The best order of 4 unequal ions in a linear harmonic trap

4 classical particles move on the x axis: 1 of kind A (charge q = 1, trap energy 0.5x²), 1 of kind B (charge q = 4, trap energy 0.5x²) and 2 of kind C (charge q = 9, trap energy 0.5x²). A pair at distance r adds qq′/r. Find the order in the ground state, and enclose its energy E₀.

Bounds, including the cost of other orders, are rounded outwards (lower ones down, upper ones up), and the closest rival's energy down and its slack up. Percentages come from the printed bounds.

Clusters first. Write each trap energy as kx²/2. The k total 4, so Lagrange's identity bounds the trap energy below by Σ_pairs kk′r²/8, and each pair can be minimized alone.
pair | number | energy | best r | minimum
AB | 1 | (1/8)r² + 4/r | 2.52 | 2.3811
AC | 2 | (1/8)r² + 9/r | 3.302 | 4.0885
BC | 2 | (1/8)r² + 36/r | 5.241 | 10.3024
CC | 1 | (1/8)r² + 81/r | 6.868 | 17.6900
So E₀ ≥ 48.85. The sum of a triple's three such pair energies has the minimum (certified as below) BAC 16.815 (×2), CAC 25.876 (×1), CBC 40.015 (×1). Each pair lies in 2 triples, and dividing the total by 2 gives E₀ ≥ 49.76.

In a fixed order each pair energy is convex in x′ − x, so it lies above its tangent at trial positions, a constant force qq′/r². The particles then decouple. With G the net force on one from the others, minimizing kx²/2 − Gx gives E ≥ E_trial − Σ (kx − G)²/(2k) for that whole order. Take CABC at −3.9, −0.9, 0.6, 4.3. For each later particle, a row gives the distance, the pair energy and the force on that particle.
C₁ | 3, 3, 1 | 4.5, 8, 1.778 | 8.2, 9.878, 1.205
A₂ | 1.5, 2.6667, 1.778 | 5.2, 1.7308, 0.333
B₃ | 3.7, 9.7297, 2.63
particle | G | kx | slack
C₁ | −3.983 | −3.9 | 0.00344
A₂ | −1.111 | −0.9 | 0.0223
B₃ | 0.926 | 0.6 | 0.0531
C₄ | 4.168 | 4.3 | 0.00871
The rows' pair energies sum to 20.878 + 4.3975 + 9.7297, and the trap adds 17.4350. The minimum for CABC is therefore in [52.352, 52.441].

trial for CABC | lower | upper | gap/E₀
equal spacing 2.7 from −4.05, matched to the equilibrium | 40 | 55 | 29%
equilibrium rounded to 0.1 | 52.352 | 52.441 | 0.17%
equilibrium rounded to 0.01 | 52.42702 | 52.42720 | 0.00034%
equilibrium rounded to 0.001 | 52.4271497 | 52.4271558 | 1.2×10⁻⁵%
Measured from the final upper bound, the cluster bounds leave 6.8% and 5.1%.

The closest rival, BCAC, taken at −4.3, −1.1, 1.1, 4.2, has the unbalanced forces 0.1489, −0.1275, −0.0398, 0.1184, so it can't go below its energy less its slack, 57.778 − 0.028 = 57.75. Certifying all 6 orders (up to reflection) at their equilibria, in interval arithmetic, took 0.01 s.
rank | order | spacings | E, at least
1 | CABC | 2.99, 1.57, 3.64 | 52.4271548
2 | BCAC | 3.16, 2.19, 3.15 | 57.77
3 | BACC | 2.06, 1.98, 4.44 | 58.95
4 | ACBC | 1.63, 3.13, 3.61 | 61.38
5 | ABCC | 1.20, 2.88, 4.38 | 63.78
6 | ACCB | 1.59, 3.95, 3.05 | 67.81
The first equilibrium's energy is at most 52.4271549. So 52.4271548 ≤ E₀ ≤ 52.4271549, and the ground state is CABC. Any inequivalent order costs at least 5.3 more, about 10% of E₀.